Testing a trial state with one node for a Hulthén potential with exponential terms

(a) A particle in three dimensions has H = −∇² + V with V = −4/(e^r − 1) − 6e^(−r) (ħ²/2m = 1). E₀ < E₁ < … are its levels among s states. On u = rψ, with u(0) = 0, H acts as −u″ + Vu. Put z = 1 − e^(−r) ∈ (0, 1), so that z′ = 1 − z and V = −4/z − 2 + 6z. The state u = (z − 11/20)φ with φ = z e^(−2r) has as many nodes as the eigenfunction of E₁, and mean energy C. Prove or refute the claim E₁ ≤ C.
(b) As in (a), with V = −4/(e^r − 1) − 10e^(−r) (which becomes −4/z − 6 + 10z) and u = (z − 1/2)φ in place of (z − 11/20)φ.

Bounds are rounded outwards (lower ones down, upper ones up), and C is rounded towards E₁. Gaps and percentages come from the rounded numbers as printed.

(a) The variational principle covers the trial state only if it is orthogonal to the exact lowest state. Here u′/φ = −11/(20z) + 73/20 − 4z. Averaging over the normalized φ², ⟨zⁿ⁺¹⟩/⟨zⁿ⟩ = (n + 3)/(n + 7), so ⟨1/z²⟩ = 15, ⟨1/z⟩ = 3, ⟨z⟩ = 3/7, ⟨z²⟩ = 3/14 and ⟨z³⟩ = 5/42. Then
  norm = ⟨121/400 − 11z/10 + z²⟩ = 121/400 − 33/70 + 3/14 = 127/2800
  kinetic = ⟨121/(400z²) − 803/(200z) + 7089/400 − 146z/5 + 16z²⟩ = 363/80 − 2409/200 + 7089/400 − 438/35 + 24/7 = 1581/1400
  potential = ⟨−121/(100z) + 759/200 + 3z/200 − 43z²/5 + 6z³⟩ = −363/100 + 759/200 + 9/1400 − 129/70 + 5/7 = −67/70
so C = (1581/1400 − 67/70)/(127/2800) = 482/127 > 3.795.

The Hulthén potential V₀ = −7/z has levels eₙ = −(7 + (n + 1)²)²/(2n + 2)² while (n + 1)² < 7, and a continuum from −7. Since
  z(V − V₀ − 162/25) = 3 − 212z/25 + 6z² = 6(z − 53/75)² + 7/1875 ≥ 0
min–max gives E₁ ≥ −121/16 + 162/25 = −433/400.

A second Ritz value is always an upper bound. Take φ = z e^(−r/2) and the orthogonal χ = (z − 3/4)φ. Matrix elements are taken as (g, Hh) = ∫(g′h′ + Vgh). Averaging over the normalized φ², ⟨zⁿ⁺¹⟩/⟨zⁿ⟩ = (n + 3)/(n + 4), so ⟨1/z²⟩ = 3, ⟨1/z⟩ = 3/2, ⟨z⟩ = 3/4, ⟨z²⟩ = 3/5 and ⟨z³⟩ = 1/2. Then
  (φ, Hφ) = ⟨1/z² − 7/z + 1/4 + 6z⟩ = 3 − 21/2 + 1/4 + 9/2 = −11/4
  (φ, Hχ) = ⟨−3/(4z²) + 29/(4z) − 155/16 − 11z/4 + 6z²⟩ = −9/4 + 87/8 − 155/16 − 33/16 + 18/5 = 19/40
  (χ, Hχ) = ⟨9/(16z²) − 111/(16z) + 1177/64 − 53z/4 − 19z²/4 + 6z³⟩ = 27/16 − 333/32 + 1177/64 − 159/16 − 57/20 + 3 = −37/320
  ‖χ‖² = ⟨9/16 − 3z/2 + z²⟩ = 9/16 − 9/8 + 3/5 = 3/80
The Ritz values solve (E + 11/4)(E + 37/12) = 361/60, so E₀ ≤ −35/12 − √((1/6)² + 361/60) = −35/12 − 4√85/15 < −5.375 and E₁ ≤ −35/12 + √((1/6)² + 361/60) = 4√85/15 − 35/12 < −0.458. That is less than C, so the claim is true here.

So −1.083 ≤ E₁ ≤ −0.458, a gap of 13% of the spacing E₁ − E₀ (4.96). Numerically (uncertified) E₁ ≈ −0.5009. On the same scale the lower bound misses it by 12%, and the upper by 0.86%.

(b) Here u′/φ = −1/(2z) + 7/2 − 4z. Averaging over the normalized φ², ⟨zⁿ⁺¹⟩/⟨zⁿ⟩ = (n + 3)/(n + 7), so ⟨1/z²⟩ = 15, ⟨1/z⟩ = 3, ⟨z⟩ = 3/7, ⟨z²⟩ = 3/14 and ⟨z³⟩ = 5/42. Then
  norm = ⟨1/4 − z + z²⟩ = 1/4 − 3/7 + 3/14 = 1/28
  kinetic = ⟨1/(4z²) − 7/(2z) + 65/4 − 28z + 16z²⟩ = 15/4 − 21/2 + 65/4 − 12 + 24/7 = 13/14
  potential = ⟨−1/z + 5/2 + 9z/2 − 16z² + 10z³⟩ = −3 + 5/2 + 27/14 − 24/7 + 25/21 = −17/21
so C = (13/14 − 17/21)/(1/28) = 10/3 > 3.33.

Let ξ = P exp(−∫W dr) have one node. States that vanish at ξ's node form a subspace of codimension one, on which Barta's argument works on each side, so E₁ ≥ inf U with U = Hξ/ξ = V + W′ − W² + (2WP′ − P″)/P. W is chosen to cancel the pole, and primes mean d/dr. Take P = z − 1/2 and W = 7z/3 − 5/(6z). Then
  2WP′ − P″ = −5/(3z) + 8/3 + 11z/3 − 14z²/3 = (10/(3z) + 4/3 − 14z/3)(z − 1/2)
  V + W′ − W² = 5/(36z²) − 29/(6z) + 2/9 + 23z/3 − 49z²/9
  U = 5/(36z²) − 3/(2z) + 14/9 + 3z − 49z²/9
  z²(U + 9/4) = 5/36 − 3z/2 + 137z²/36 + 3z³ − 49z⁴/9 = (1 − z)[(z − 1/5)²(6751/2880 + 49z/9) + (729/320)(z − 19/135)²] ≥ 0
so E₁ ≥ −9/4 = −2.25.

Take φ = z e^(−2r/3) and the orthogonal χ = (z − 9/13)φ. Averaging over the normalized φ², ⟨zⁿ⁺¹⟩/⟨zⁿ⟩ = 3(n + 3)/(3n + 13), so ⟨1/z²⟩ = 35/9, ⟨1/z⟩ = 5/3, ⟨z⟩ = 9/13, ⟨z²⟩ = 27/52 and ⟨z³⟩ = 405/988. Then
  (φ, Hφ) = ⟨1/z² − 22/(3z) − 29/9 + 10z⟩ = 35/9 − 110/9 − 29/9 + 90/13 = −542/117
  (φ, Hχ) = ⟨−9/(13z²) + 92/(13z) − 101/13 − 992z/117 + 10z²⟩ = −35/13 + 460/39 − 101/13 − 992/169 + 135/26 = 665/1014
  (χ, Hχ) = ⟨81/(169z²) − 1062/(169z) + 2755/169 − 3914z/507 − 1490z²/117 + 10z³⟩ = 315/169 − 1770/169 + 2755/169 − 11742/2197 − 2235/338 + 2025/494 = −6908/41743
  ‖χ‖² = ⟨81/169 − 18z/13 + z²⟩ = 81/169 − 162/169 + 27/52 = 27/676
The Ritz values solve (E + 542/117)(E + 27632/6669) = 442225/41067, so E₀ ≤ −2251/513 − √((1631/6669)² + 442225/41067) < −7.67 and E₁ ≤ −2251/513 + √((1631/6669)² + 442225/41067) < −1.09. That is less than C, so the claim is true here.

So −2.25 ≤ E₁ ≤ −1.09, a gap of 18% of the spacing E₁ − E₀ (6.56). Numerically (uncertified) E₁ ≈ −1.219. On the same scale the lower bound misses it by 16%, and the upper by 2.0%.